Rydberg blockade on a king's graph with vacancies (10 atoms), at detuning Δ = 0

10 atoms sit on a square grid of spacing 1 (dots are empty):
  1  2  3  4
  5  .  6  7
  8  .  9 10
A radius of 1.6 blockades 17 pairs: 1–2, 1–5, 2–3, 2–5, 2–6, 3–4, 3–6, 3–7, 4–6, 4–7, 5–8, 6–7, 6–9, 6–10, 7–9, 7–10, 9–10. No such pair may be doubly excited. In units of half the Rabi frequency, H = −Σ σˣᵢ − Δk on the allowed configurations, where k counts excited atoms and Δ = 0. Bound the lowest energy E₀.

Bounds, including those on Hψ/ψ, ⟨k⟩ and the cliques' levels, are rounded outwards (lower ones down, upper ones up). Widths come from the printed bounds.

Keeping the blockade only inside the cliques {1,2,5}, {3,4,6,7}, {8}, {9,10} enlarges the space, which can only lower the energy. Each clique is then a superatom whose drive grows as √size, with lowest level −√4 = −2, −√3 > −1.733, −√2 > −1.415 and −√1 = −1, so E₀ ≥ −2 − 1.733 − 1.415 − 1 = −6.148.

Off-diagonal elements are ≤ 0, so E₀ ≥ min Hψ/ψ for any ψ > 0 (Barta). The N(k) configurations with k excitations leave at most F(k) atoms free to be excited. Take ψ = 0.6ᵏ. Then Hψ/ψ (last column) is lowest for an excited set that leaves the most free:
k | N | such a set | its free atoms | F | −k/0.6 − 0.6F ≥
0 | 1 | {} | {1…10} | 10 | −6
1 | 10 | {8} | {1,2,3,4,6,7,9,10} | 8 | −6.47
2 | 28 | {1,8} | {3,4,6,7,9,10} | 6 | −6.94
3 | 24 | {1,3,8} | {9,10} | 2 | −6.2
4 | 6 | {1,3,8,9} | {} | 0 | −6.67
So this ψ gives E₀ ≥ −6.94. From above, ψ = 0.6ᵏ weights the rows by N×0.36ᵏ ≈ 1, 3.60, 3.63, 1.12, 0.101. The unrounded weights give ⟨k⟩ ≥ 1.547, so E₀ ≤ −(2/0.6)⟨k⟩ ≤ −5.15.

Now let ψ be any function of k. Barta gives E₀ ≥ −6.56 if every ratio r(k) = ψ(k+1)/ψ(k) has F(k)r(k) ≤ 6.56 − k/r(k−1). Rounding each down:
  r(0) = 6.56/10 → 0.656
  r(1) = (6.56 − 1/0.656)/8 → 0.629
  r(2) = (6.56 − 2/0.629)/6 → 0.563
  r(3) = (6.56 − 3/0.563)/2 → 0.615
and finally 6.56 − 4/0.615 ≈ 0.056 ≥ 0. This is a tridiagonal eigenproblem with squared off-diagonals (k+1)F(k) = 10, 16, 18, 8. Rayleigh's upper bound replaces F(k) by its mean (k+1)N(k+1)/N(k), giving 10, 2²×28/10 ≈ 11.2, 3²×24/28 ≈ 7.71, 4²×6/24 ≈ 4.00.

Or each excited atom brings its own factor:
atoms | neighbours | factor | true occupation ≈
8 | 8: {5} | 0.92 | 0.42
1 | 1: {2,5} | 0.65 | 0.28
4 | 4: {3,6,7} | 0.63 | 0.25
5 | 5: {1,2,8} | 0.38 | 0.05
9, 10 | 9: {6,7,10} | 0.63 | 0.20
2 | 2: {1,3,5,6} | 0.65 | 0.12
3 | 3: {2,4,6,7} | 0.63 | 0.14
7 | 7: {3,4,6,9,10} | 0.32 | 0.04
6 | 6: {2,3,4,7,9,10} | 0.32 | 0.03
Of the 69 configurations, none is worse than the first of these three:
  {4,5,9} excited, none free: −2/0.63 − 1/0.38 ≥ −5.807
  {3,5,9} excited, none free: −2/0.63 − 1/0.38 ≥ −5.807
  {2,4,8,9} excited, none free: −1/0.65 − 2/0.63 − 1/0.92 ≥ −5.801
So E₀ ≥ −5.807, against −6.94 with one factor.

Barta's and Rayleigh's bounds, each optimized separately, with parameters counted after symmetry and widths relative to the 5.3954 that driving provably gains:
  ψ(k), from the two tridiagonal eigenvalues (4 parameters): [−6.5552, −5.1857], 25%
  a factor per excited atom (9 parameters): [−5.7755, −5.3848], 7.2%
  × a function of k (12 parameters): [−5.6353, −5.3884], 4.6%
  × a factor per free atom (17 parameters): [−5.4249, −5.3951], 0.55%
  × pair factors at distance 2 in the blockade graph (24 parameters): [−5.4138, −5.3953], 0.34%
  eigenvector (all 69 configurations): [−5.3955, −5.3954]

Elsewhere ψ(k) gives [−2.25, −2.05] at Δ = −4, [−11.49, −9.90] at Δ = 2 and [−80.41, −80.19] at Δ = 20. For large Δ the ends approach −4Δ − 8/Δ and −4Δ − 4.00/Δ.